Quantum Max Cut on a graph with 6 vertices and 11 edges, with weights

On 6 qubits, hᵢⱼ = (1 − SWAPᵢⱼ)/2 projects on a singlet. Bound the top eigenvalue λ of Σ w hᵢⱼ over the 11 edges:
w = 3 on 1–2, 2–3, 2–4, 2–5, 2–6
w = 2 on 3–4, 3–5, 3–6, 4–5, 4–6, 5–6

Bounds are rounded outwards (lower ones down, upper ones up). Percentages come from the printed bounds, and the share of λ that the matching achieves is rounded down.

Any state's score bounds λ from below. A maximum cut, {1,4,5,6} | {2,3}, misses 2–3, 4–5, 4–6, 5–6, and scores 18/2 as a product state. Singlets on the matching 1–2, 3–4, 5–6 leave 1/4 on the other edges, and score 7 + 20/4 = 12.

From above, a star of d edges has Σh ≤ (d+1)/2, so the positive parts of 2⟨h⟩ − 1 form a fractional matching. Its dual, yᵢ + yⱼ ≥ w with y = 2 on {2} and 1 on {1,3,4,5,6}, gives λ ≤ (27 + 7)/2 = 17.

Squares of Hermitian operators are nonnegative, and expand by h² = h and {hᵢⱼ, hᵢₖ} = (hᵢⱼ + hᵢₖ − hⱼₖ)/2. Images are under the 24 symmetries generated by (5 6), (3 4) and (4 5).
  (9 − 5h₁₂ − 3(h₂₃ + h₂₄ + h₂₅ + h₂₆))² = 81 − 35h₁₂ − 24(h₂₃ + h₂₄ + h₂₅ + h₂₆) − 7.5(h₁₃ + h₁₄ + h₁₅ + h₁₆) − 4.5(h₃₄ + h₃₅ + h₃₆ + h₄₅ + h₄₆ + h₅₆), weight 7
  (5 − 2h₂₃ − 3(h₃₄ + h₃₅ + h₃₆))² = 25 − 7h₂₃ − 9(h₃₄ + h₃₅ + h₃₆) − 3(h₂₄ + h₂₅ + h₂₆) − 4.5(h₄₅ + h₄₆ + h₅₆), weight 5, 4 images
The weighted sum is ≥ 0, with constant 7×81 + 4×5×25 = 1067. Dropping non-edges, each coefficient of −h should reach 83w:
  1–2: 7×35 = 245, short by 4
  2–3, 2–4, 2–5, 2–6: 7×24 + 5×7 + 3×5×3 = 248, short by 1 each
  3–4, 3–5, 3–6, 4–5, 4–6, 5–6: 7×4.5 + 2×5×9 + 2×5×4.5 = 166.5
Since h ≤ 1, λ ≤ (1067 + 8)/83 < 12.9519.

Diagonalization certifies 11.99999 ≤ λ ≤ 12.00001. Measured from the lower end, the stars are 42% off and these squares 7.9%. At level k of a hierarchy, a semidefinite program finds the best sum of squares of degree-k polynomials in Paulis or swaps:
  Pauli level 1 (4 moments): λ ≤ 13.6876, 14% off
  swap level 1 (9 moments): λ ≤ 12.0626, 0.52% off
  Pauli level 2 (9 moments): λ ≤ 12.00001, <0.001% off
  swap level 2 (11 moments): λ ≤ 12.00001, <0.001% off

Uncertified ⟨h⟩ at swap level 1 (in brackets, one of several top eigenstates, symmetrized), for one edge of each symmetry class: 0.83 (1.00) on 1–2, 0.32 (0.25) on 2–3, 0.47 (0.50) on 3–4. The relaxation puts 4.135 on the 10 pairs within {2…6}, where a total spin ≥ 1/2 allows (5 − 1)(5 + 3)/8 = 4. That constraint alone gives 12.00001, closing over 99% of the gap.

Total spin 3 scores 0. For each lower total spin S, the top eigenvalue, and its bound from swap level 1 with ⟨hS²⟩ = S(S+1)⟨h⟩ imposed:
  S = 2, irrep [5,1], dimension 6 − 1 = 5: 9; bound 9.001
  S = 1, irrep [4,2], dimension 15 − 6 = 9: 11.5; bound 11.501
  S = 0, irrep [3,3], dimension 20 − 15 = 5: 12; bound 12.001
Only S = 0 has a bound reaching λ.

By the printed squares alone, the matching achieves 12/12.9519 ≥ 92.6% of λ.